A strict-correlation bound on the ground state of two electrons hopping on 12 sites in a row

A finite lattice model has two spin-polarized electrons, at most one per site. The sites are at A 0, B 1, C 2, D 3, E 4, F 5, G 6, H 7, J 8, K 9, L 10, M 11. The Coulomb pair energy 60/r is rounded to w = 60, 30, 20, 15, 12, 10, 9, 8, 7, 6, 5 at distances r = 1, 2, 3, 4, 5, 6, 7, 8, 9, 10, 11. A trap 6r² around F gives the rounded site energies v = A 150, B 96, C 54, D 24, E 6, F 0, G 6, H 24, J 54, K 96, L 150, M 216. With n_i counting the particles on site i, the Hamiltonian is Ĥ = T + Σ v_i n_i + W, where W is the total repulsion and T hops with amplitude −t = −10 along the bonds AB, BC, CD, DE, EF, FG, GH, HJ, JK, KL, LM. E₀ is its lowest eigenvalue.

Bounds are rounded outwards (lower ones down, upper ones up). Gaps come from the printed numbers.

The pair energies are
   B  C  D  E  F  G  H  J  K  L  M
A 60 30 20 15 12 10  9  8  7  6  5
B    60 30 20 15 12 10  9  8  7  6
C       60 30 20 15 12 10  9  8  7
D          60 30 20 15 12 10  9  8
E             60 30 20 15 12 10  9
F                60 30 20 15 12 10
G                   60 30 20 15 12
H                      60 30 20 15
J                         60 30 20
K                            60 30
L                               60

Upper bounds. Without hopping, the best configuration (list of occupied sites) is EG, with repulsion 30 and site energy 12, so E₀ ≤ 42. A trial vector from diagonalizing 66 states gives E₀ ≤ 22.09, with ⟨n⟩ = A 2×10⁻⁶, B 0.0003, C 0.02, D 0.29, E 0.60, F 0.18, G 0.60, H 0.29, J 0.02, K 0.0003, L 2×10⁻⁶, M 5×10⁻⁹. Gaps are relative to the 19.91 that hopping gains.

Lower bounds. For any potential u, Ĥ = (T + Σ (v_i + u_i) n_i) + (W − Σ u_i n_i). The first part describes free fermions, and is at least the sum of its lowest filled levels, which are rounded down here. The second is classical, and is at least its minimum over the 66 configurations.
1. Take u = 0. The filled levels sum to −12.66 + 1.20 = −11.46. The classical minimum is 5, at AM. So E₀ ≥ −6.46 (gap 143%).
2. Take u = −v, which leaves bare hopping. The filled levels sum to −19.42 − 17.71 = −37.13. The classical minimum is 30 + 12 = 42, at EG. So E₀ ≥ 4.87 (gap 86%).
3. Take the mean field of the trial occupations, Σ_{j≠i} w_ij ⟨n_j⟩, rounded and shifted: u = (4, 13, 30, 37, 31, 68, 31, 37, 30, 13, 4, 0). The filled levels sum to 28.64 + 33.13 = 61.77. The classical minimum is 20 − 98 = −78, at CF (tied with FJ). So E₀ ≥ −16.23 (gap 192%).
4. Maximize over u, which is Kohn–Sham theory with the strictly correlated functional, and round: u = (11, 14, 19, 29, 39, 49, 39, 29, 19, 14, 11, 0). The filled levels sum to 29.78 + 37.22 = 67.00. The classical minimum is 12 − 60 = −48, at AF (tied with 10 others). So E₀ ≥ 19.00 (gap 16%).

Before u is rounded, mixtures of the free ground states and of the classical minima share one density, A ≈0, B 0.0004, C 0.02, D 0.25, E 0.58, F 0.30, G 0.58, H 0.25, J 0.02, K 0.0004, L ≈0, M ≈0 (uncertified). The determinant of the filled levels is itself a trial state, with energy at most 23.8. The gap of 3.09 has two sources: the trial vector lies 1.07 above step 4's sum of levels and 2.02 above its classical minimum. Eight of the vector's likeliest configurations are
configuration | repulsion W | Σu | W − Σu above its minimum | probability
EG | 30 | 78 | 0 | 0.378
DG | 20 | 68 | 0 | 0.177
EH | 20 | 68 | 0 | 0.177
DH | 15 | 58 | 5 | 0.054
DF | 30 | 78 | 0 | 0.050
FH | 30 | 78 | 0 | 0.050
EF | 60 | 88 | 20 | 0.037
FG | 60 | 88 | 20 | 0.037

Changing the hopping, with u optimized anew and each gap relative to that hopping's gain:
t | E₀ ≥, with u = 0 | E₀ ≥, best u | E₀ ≤ | gap
1 | 10.6 | 41.372 | 41.670 | 90%
3 | 8.2 | 37.72 | 39.24 | 55%
10 | −6.5 | 19.00 | 22.09 | 16%
30 | −63.8 | −44.36 | −40.17 | 5.1%
100 | −299.2 | −285.92 | −281.53 | 1.4%